Raising a 2-RDM bound without knowing the answer: 6 electrons in 6 orbitals of the molecule C=CC(=O)CC

The molecule C₅H₈O (SMILES C=CC(=O)CC, with its heavy atoms numbered from the left). Bond lengths in Å: C1–C2 1.33; C3–O 1.21; C2–H9 1.08. We keep 6 electrons in 6 atom-centred combinations of RHF/6-31G* orbitals, and freeze the other 40. They are 1 = sp(C2→H9), 2 = s(H9), 3 = p(C3), 4 = p(O), 5 = p(C1), 6 = p(C2).

H = Σ h_pq E_pq + ½ Σ (pq|rs)(E_pq E_rs − δ_qr E_ps), where E_pq = a_p†a_q + b_p†b_q, and a and b annihilate up and down electrons. Our bounds are for this finite model, defined by these rounded integrals, with h_pq = h_qp, (pq|rs) = (qp|rs) = (rs|pq) and all others zero. All energies are in millihartree.
h11 = −2327, h22 = −1827, h33 = −1741, h44 = −1812, h55 = −1591, h66 = −2141, h12 = −432, h13 = −6, h16 = 1, h23 = 1, h24 = 1, h26 = −1, h34 = −165, h35 = 3, h36 = −96, h45 = −6, h46 = 6, h56 = −124
(11|11) = 828, (11|22) = 507, (11|33) = 299, (11|44) = 203, (11|55) = 318, (11|66) = 620, (22|22) = 816, (22|33) = 221, (22|44) = 156, (22|55) = 231, (22|66) = 380, (33|33) = 650, (33|44) = 382, (33|55) = 203, (33|66) = 310, (44|44) = 807, (44|55) = 180, (44|66) = 213, (55|55) = 610, (55|66) = 338, (66|66) = 622
(12|12) = 15, (13|13) = 1, (15|15) = 2, (16|16) = 67, (26|26) = 4, (34|34) = 7, (36|36) = 4, (56|56) = 7
(11|12) = 1, (11|13) = −1, (11|34) = −5, (11|35) = 2, (11|36) = −10, (11|45) = −1, (11|46) = 5, (11|56) = −21, (22|12) = 21, (22|24) = 1, (22|34) = −3, (22|36) = −4, (22|46) = 1, (22|56) = −7, (33|12) = −4, (33|16) = 1, (33|34) = −7, (33|36) = −9, (33|56) = −3, (44|12) = −5, (44|34) = −12, (44|36) = −6, (44|45) = 1, (44|46) = 3, (55|12) = −7, (55|35) = 1, (55|36) = −2, (55|45) = 2, (55|46) = 1, (55|56) = −11, (66|12) = −13, (66|34) = −4, (66|35) = 2, (66|36) = −5, (66|45) = −1, (66|46) = 5, (66|56) = −12
(12|56) = 1, (13|15) = 1, (13|16) = −4, (14|16) = 1, (15|16) = −7, (16|25) = 1, (16|26) = 2

We want a good lower bound on the energy E of the lowest singlet, and will compare with a trial state only at the end. The variational 2-RDM (two-electron reduced density matrix) lower bound, or bootstrap, is a semidefinite program. Its unknowns are the one- and two-body moments (expectation values), and it minimizes ⟨H⟩ under conditions that the true state meets. The moments that it finds, the minimizer, need not be those of any state. They can be taken real, and averaged over spin rotations. We start with the sum rules ⟨N⟩ = 6, ⟨E_pq N⟩ = 6⟨E_pq⟩ and ⟨S²⟩ = 0, and with ⟨O†O⟩ ≥ 0 for every O that removes two electrons (the P condition), adds two (Q) or moves one (G). At each step we try further conditions, going on to larger ones, up to a limit, if none gains much. We shortlist them by their results, and from that list keep the cheapest that gains at least nine tenths as much as the best.

For orbital 1, say, α1 = a1†a1, β1 = b1†b1, α1′ = 1 − α1, n1 = E11, q1 = n1 − 1, and S1 is its spin. Numbers are computed in floating point unless they are called proved. Proved bounds are rounded outwards. Unproved energies and gains can be off by 1 in their last digit, as we round them so that they add up. Working uses the printed numbers, an expectation value given without working uses the unrounded moments, and a 0 may be a small number rounded.

Step 1. P, Q and G give −8180.226. We show a few of the moments, rounded, in units of 10⁻⁵.
moment | meaning | minimizer
q4 | excess electrons in p(O) | 31973
q3 | excess electrons in p(C3) | −27104
q2 | excess electrons in s(H9) | −10295
q1q2 | excess electrons in sp(C2→H9) times excess electrons in s(H9) | −41700
q3q4 | excess electrons in p(C3) times excess electrons in p(O) | −37510
q5q6 | excess electrons in p(C1) times excess electrons in p(C2) | −28720
S5·S6 | spin correlation of p(C1) and p(C2) | −48164
S1·S2 | spin correlation of sp(C2→H9) and s(H9) | −43700
S3·S4 | spin correlation of p(C3) and p(O) | −41550
E21 | an electron from sp(C2→H9) to s(H9) | 97618
E21E65 | electrons from sp(C2→H9) to s(H9) and from p(C1) to p(C2) | 90826
E65 | an electron from p(C1) to p(C2) | 88243

Erdahl's T1 condition is ⟨O†O + OO†⟩ ≥ 0 for any sum O of products of three annihilators. The three-body terms cancel. T2 is like T1, but for products of a creator followed by two annihilators. The negative eigenvalues of the whole T1 matrix, over spin orbitals, add up to −11543 in those units, with most weight on products of the orbitals 356 (7%), 346 (5%), 345 (5%) and 456 (5%). Those of T2 add up to −61002, led by 3†34 (3%), 4†56 (3%), 4†34 (3%) and 6†56 (2%).

To find the numbered tests, we scan thousands of simple inequalities at the minimizer, and pick a few that it breaks, favouring short ones with a large estimated gain.

(1) X = α1 + α2 + α4 − 1 takes integer values, so X(X − 1) ≥ 0.
⟨½X(X − 1)⟩ = ⟨1 − α1 − α2 − α4 + α1α2 + α1α4 + α2α4⟩ = 100000 − 55137 − 44852 − 65987 + 3 + 36494 + 29447 = −32, which is impossible.

(2) This tests the spins and occupations of sp(C2→H9), s(H9) and p(C2) with the T2 operators u = b1†a1a2 and v = b6†a2a6, writing (u,v) for ⟨u†v + vu†⟩.
(u,u) = ⟨α1β1′α2 + α1′β1α2′⟩ = ⟨β1 − α1β1 + α1α2 − β1α2⟩ = 55137 − 25997 + 3 − 29136 = 7
(v,v) = ⟨α2α6β6′ + α2′α6′β6⟩ = ⟨β6 + α2α6 − α2β6 − α6β6⟩ = 51237 + 22833 − 24386 − 17608 = 32076
(u,v) = ⟨a1†b6†b1a6⟩ = −1580
For O = 20u + v, (O,O) = 400(7) + 32076 + 40(−1580) = −28324, which is impossible.

T2′ extends T2 by letting each of its two squares add its own single annihilators, on any of the same orbitals, to O. Braces limit O to some orbitals. Three sets in braces give the orbitals for each of O's three factors. Doublet or quartet limits O to that spin. We can ask that a few orbitals have a positive reduced density matrix, with only the electron numbers and spins that the other orbitals can complete. Its higher moments are new unknowns, shared with any other condition on those orbitals.
A condition's cost is its number of Lagrange multipliers: one for an equation or inequality, and r(r + 1)/2 for each spin block with r rows, which makes 2034 for P, Q and G. Its least eigenvalue is that of its matrix at the current minimizer, in the moments' units, with a row for each distinct product of operators. Its gain is the rise in the bound when we add it and solve again. A density matrix has a row for each allowed state. Higher moments are chosen to make the least eigenvalue as large as possible, even where kept conditions share them.
To search for good orbitals for a type of condition, we estimate the gains of many choices, solve with up to three of the most promising, and list the best. Other candidates may just take the orbitals of a numbered test. In all we solve with 15 conditions, and list 7.
condition | cost | least eigenvalue | gain
(1) alone | 1 | – | 0.021
quartet T2 on {1,2} | 3 | −4.0 | 0.001
(2) with any coefficients | 3 | −72 | 0.326
quartet T1 on {1,3,4,5,6} | 55 | −101 | 0.058
density matrix of {1,2,6} | 105 | −21 | 1.311
T2′ on {3,6}†{3,4}{3,4} | 108 | −32 | 0.017
T2 on {3,4}†{3,5}{3,6} | 126 | −86 | 0.212
We keep the density matrix of {1,2,6}, and the bound rises to −8178.915.

Step 2. The unit is now 10⁻⁴. From here on we mostly pick moments that have changed a lot, or that a test below depends on.
moment | meaning | last minimizer | minimizer
q1q2 | excess electrons in sp(C2→H9) times excess electrons in s(H9) | −4170 | −4203
S1·S5 | spin correlation of sp(C2→H9) and p(C1) | −209 | −174
S1·S6 | spin correlation of sp(C2→H9) and p(C2) | 237 | 186
E21 | an electron from sp(C2→H9) to s(H9) | 9762 | 9769
E13E51 | electrons from p(C3) to sp(C2→H9) and from sp(C2→H9) to p(C1) | −575 | −628

The negative eigenvalues of T1 add up to −1383, led by 356 (7%), 346 (6%), 456 (5%) and 345 (5%). Those of T2 add up to −6525, led by 3†14 (3%), 4†56 (3%), 3†34 (3%) and 6†34 (2%).

(3) This tests the amplitude for moving an electron from p(C3) to p(C1) with the T2 operators u = a3†a1a2, v = a5†a1a2 and w = b5†a1b2.
(u,u) = ⟨α1α2α3′ + α1′α2′α3⟩ = ⟨α3 + α1α2 − α1α3 − α2α3⟩ = 3643 + 5 − 1999 − 1647 = 2
(v,v) = ⟨α1α2α5′ + α1′α2′α5⟩ = ⟨α5 + α1α2 − α1α5 − α2α5⟩ = 4629 + 5 − 2544 − 2083 = 7
(w,w) = ⟨α1β2β5′ + α1′β2′β5⟩ = ⟨β5 + α1β2 − α1β5 − β2β5⟩ = 4629 + 2892 − 2660 − 2083 = 2778
(u,v) = ⟨a5†a3 − a5†a3α1 − a5†a3α2⟩ = 571 − 334 − 247 = −10
(u,w) = ⟨a2†b5†b2a3⟩ = −35
(v,w) = ⟨a2†b5†b2a5⟩ = −114
For O = 18u + 18v + w, (O,O) = 324(2) + 324(7) + 2778 + 648(−10) + 36(−35) + 36(−114) = −6150, which is impossible.

We solve with 16 conditions, and list 8.
condition | cost | least eigenvalue | gain
(2) with any coefficients | 3 | 3.6 | 0.000
(3) with any coefficients | 6 | −9.4 | 0.060
T2 on {3,5}†{1}{2} | 13 | −19 | 0.103
quartet T2 on {3,4,6} | 45 | −16 | 0.235
T1 on {6}{3,4,5}{3,5,6} | 72 | −38 | 0.738
quartet T1 | 210 | −23 | 0.156
T2 on {3,5,6}†{4}{3,5,6} | 216 | −26 | 0.541
T2′ on {3,4,6}†{4}{3,4,6} | 252 | −15 | 0.325
The last addition has cut the gain of (2) with any coefficients from 0.326 to 0.000. We keep T1 on {6}{3,4,5}{3,5,6}, and the bound rises to −8178.177.

Step 3.
moment | meaning | last minimizer | minimizer
S3·S5 | spin correlation of p(C3) and p(C1) | 221 | 131
S3·S6 | spin correlation of p(C3) and p(C2) | −546 | −434
S4·S6 | spin correlation of p(O) and p(C2) | 315 | 228
E43 | an electron from p(C3) to p(O) | 8564 | 8589
E65 | an electron from p(C1) to p(C2) | 8842 | 8857

The negative eigenvalues of T1 add up to −1165, led by 134 (6%), 234 (5%), 144 (5%) and 233 (4%). Those of T2 add up to −5305, led by 3†14 (4%), 4†23 (4%), 4†13 (3%) and 3†24 (3%).

Occupation probabilities are only the diagonal of a density matrix: each pattern of up and down electrons on the orbitals gets a nonnegative probability.
We solve with 17 conditions, and list 6.
condition | cost | least eigenvalue | gain
occupation probabilities of {3,4,6} | 36 | 0.12 | 0.000
quartet T1 on {2,3,4,5,6} | 55 | −6.0 | 0.106
density matrix of {3,4,6} | 105 | −1.6 | 0.327
T1 on {4,5}{3,4,6}{3,5,6} | 181 | −24 | 0.417
quartet T2 on {3,4,5,6} | 300 | −22 | 0.412
T2 on {3,4,5,6}†{3,4}{4,5} | 484 | −13 | 0.129
We keep T1 on {4,5}{3,4,6}{3,5,6}, and the bound rises to −8177.760.

Step 4.
moment | meaning | last minimizer | minimizer
S3·S6 | spin correlation of p(C3) and p(C2) | −434 | −385
S4·S5 | spin correlation of p(O) and p(C1) | −478 | −444
S4·S6 | spin correlation of p(O) and p(C2) | 228 | 196
E43 | an electron from p(C3) to p(O) | 8589 | 8603
E65 | an electron from p(C1) to p(C2) | 8857 | 8879

The negative eigenvalues of T1 add up to −1053, led by 134 (7%), 234 (6%), 144 (6%) and 233 (5%). Those of T2 add up to −4954, led by 3†14 (4%), 4†23 (4%), 4†13 (3%) and 3†24 (3%).

We solve with 12 conditions, and list 5.
condition | cost | least eigenvalue | gain
density matrix of {1,2,3} | 105 | −0.68 | 0.263
quartet T1 | 210 | −24 | 0.147
T1 on {4,6}{1,2,4}{3,4,6} | 259 | −51 | 0.069
quartet T2 on {1,3,4,6} | 300 | −4.5 | 0.066
T2′ on {1,3,6}†{1,2}{1,4,6} | 1066 | −7.4 | 0.115
We keep the density matrix of {1,2,3}, and the bound rises to −8177.497.

We stop here, as the conditions' gains have become small next to their total so far.

How much is still missing? The bound has risen by 2.729, while the sum of T2's negative eigenvalues, in units of 10⁻³, has gone from −610 to −284. But that sum can't see what T2 itself misses, so a small one doesn't mean a small gap. To know, we need an upper bound.
A configuration lists the number of electrons in each orbital. The upper bound comes from a trial state, here the lowest singlet eigenvector, at −8176.859. Its main configurations, with their weights rounded down, are 111111 22.4%, 110211 13.2%, 201111 9.9%, 021111 6.2%, 200211 6.0%, 111102 5.6%. So the gap was 3.367 and is now 0.638, with 81% of it closed.

These four additions cost 463. Leaving out each addition in turn would lose 1.575, 0.036, 0.528 and 0.263. For comparison, P, Q and G would leave 0.385 with all of T1 at a cost of 2695, or 0.024 with all of T2′ at a cost of 30201.

For the conditions that we kept, the Lagrange multipliers write H as a constant plus terms with nonnegative expectation values (a sum-of-squares certificate, too long to print). Rounding them and the trial state, checking in exact arithmetic and rounding the result outwards proves −8177.497 ≤ E ≤ −8176.859.
Evaluating the certificate in the trial state shows where the remaining gap is, rounded so as to add up: 0.025 in P, 0.029 in Q, 0.295 in G, 0.067 in the density matrix of {1,2,6}, 0.036 in T1 on {6}{3,4,5}{3,5,6}, 0.134 in T1 on {4,5}{3,4,6}{3,5,6} and 0.052 in the density matrix of {1,2,3}.